One electron on the bare nuclei of C₂H₈SSi (SMILES CC([SiH3])S)

The 12 nuclei of C₂H₈SSi are fixed by this idealized Z-matrix, in bohr and degrees:
C1
C2 C1 2.9
Si3 C2 3.55 C1 115
S4 C2 3.45 C1 109 Si3 120
H5 C1 2.05 C2 111 Si3 180
H6 C1 2.05 C2 112 Si3 −60
H7 C1 2.05 C2 111 Si3 60
H8 C2 2.05 C1 108 H5 55
H9 Si3 2.8 C2 110 C1 60
H10 Si3 2.8 C2 112 C1 −175
H11 Si3 2.8 C2 110 C1 −55
H12 S4 2.55 C2 97 C1 −60
One nonrelativistic electron in ℝ³ has H = −½Δ − Σ Zᵢ/rᵢ in atomic units. We enclose the deepest levels of this ion, C₂H₈SSi⁴⁹⁺.

Bounds are rounded outwards (lower ones down, upper ones up). Percentages come from the printed numbers.

Near a nucleus Z, the other 11 attract by Φ + U₁ + U₂ + …, where the multipole Uₗ has the angular mean square (Mₗrˡ)²/(2l+1), so M₁ is the field. Its 1s level should be near e = −Z²/2 − Φ. Distances are shown rounded, but all sums use them unrounded.
Si3: Φ = 6/5.45 + 6/3.55 + 16/5.62 + 1/7.26 + 1/5.88 + 1/5.85 + 1/4.70 + 3×1/2.8 + 1/5.80 ≈ 7.571, so e ≈ −105.571. The fields, 0.51 from S4, 0.48 from C2, 0.20 from C1, 0.13 from H9 and 7 more, combine to M₁ = 1.08; M₂ = 0.184 and M₃ = 0.071.
S4: Φ = 6/5.18 + 6/3.45 + 14/5.62 + 1/5.54 + 1/5.57 + 1/7.03 + 1/4.48 + 1/6.31 + 1/6.44 + 1/8.09 + 1/2.55 ≈ 6.942, so e ≈ −134.942. The fields, 0.50 from C2, 0.44 from Si3, 0.22 from C1, 0.15 from H12 and 7 more, combine to M₁ = 1.23; M₂ = 0.198 and M₃ = 0.054.

Cutting space into disjoint balls and their exterior, with Neumann conditions, lowers every level. For a nucleus alone in a ball of radius d, the slopes of hydrogen's regular s and p solutions at Zd give floors, in units of Z²: S (d = 0.9) has its first two levels above −0.501×256 and −0.127×256; Si (d = 1) has its first two levels above −0.501×196 and −0.127×196; C (d = 0.7) has no level under −0.522×36; H (d = 0.6) has no level under −2.557. In S4's ball the others attract by at most Σ Z/(distance − 0.9) ≈ 6/4.28 + 6/2.55 + 14/4.72 + 1/4.64 + 1/4.67 + 1/6.13 + 1/3.58 + 1/5.41 + 1/5.54 + 1/7.19 + 1/1.65, which rounds up to 8.8. The exterior's potential is harmonic, so it is lowest on some ball's surface. For each ball, here are that attraction, the floors under its first two levels, and the floor under the potential on its surface.
ball | others | first | second | surface
C1 | 12.5 | −31.3 | – | −21.1
C2 | 16.0 | −34.8 | – | −24.6
Si3 | 9.9 | −108.1 | −34.8 | −23.9
S4 | 8.8 | −137.1 | −41.4 | −26.6
H12 (the worst H) | 15.0 | −17.6 | – | −16.7
So at most 2 levels lie under ρ = −41.4, set by S4's second level, and the ground energy is at least −137.1, against −1250 for the united atom. The balls tried give no ρ a full hartree above the 1s levels of C, so those aren't enclosed.

With that count, Temple's lower bound lies about σ²/(−41.4 − e) under the energy of a trial function with variance σ². A plain 1s has σ² ≈ M₁²/Z² + 9M₂²/2Z⁴ + 45M₃²/Z⁶. The factor 1 + Σ Uₗ(1/(lZ²) + r/((l+1)Z)), over l ≤ L, cancels those multipoles and gains about 9M₁²/4Z⁴ + 15M₂²/2Z⁶ + 525M₃²/8Z⁸.
Si3: σ² ≈ 1.08²/196 + 0.184²/8537 + 0.071²/167323 ≈ 0.0060, and with every remainder bounded it is at most 0.0060, costing 0.0060/64.2 = 9.3×10⁻⁵. Polarizing gains 6.8×10⁻⁵ + 3.4×10⁻⁸ + 2.2×10⁻¹⁰, and leaves σ² ≤ 4.6×10⁻⁶, 6.6×10⁻⁸, 3.4×10⁻⁸ for L = 1, 2, 3.
S4: σ² ≈ 1.23²/256 + 0.198²/14564 + 0.054²/372827 ≈ 0.0059, and with every remainder bounded it is at most 0.0060, costing 0.0060/93.5 = 6.4×10⁻⁵. Polarizing gains 5.2×10⁻⁵ + 1.8×10⁻⁸ + 4.5×10⁻¹¹, and leaves σ² ≤ 3.1×10⁻⁶, 2.9×10⁻⁸, 2.0×10⁻⁸ for L = 1, 2, 3.

Lehmann's method treats the 2 functions together: if (H−λ)(H−ρ) is negative on the span of m of them, m levels lie between λ and ρ. Terms between sites are bounded by Cauchy–Schwarz. This and Ritz's upper bounds take 0.2 s of interval arithmetic. The table has each level's enclosure without polarization, its widths before rounding as L grows, and the best enclosure.
level | near | L=0 | widths at L=1, 2, 3 | best | width/Φ
1 | S4 | [−134.941985, −134.941921] | 3×10⁻⁸, 3×10⁻¹⁰, 2×10⁻¹⁰ | [−134.941973361, −134.941973359] | 3×10⁻⁸%
2 | Si3 | [−105.571264, −105.571170] | 7×10⁻⁸, 1×10⁻⁹, 5×10⁻¹⁰ | [−105.571238837, −105.571238836] | 1×10⁻⁸%

To more digits Si3's e is in [−105.5711707, −105.5711706], so level 2 lies between 6.81×10⁻⁵ and 6.83×10⁻⁵ below it. The balls' −137.1 was 1.6% too low.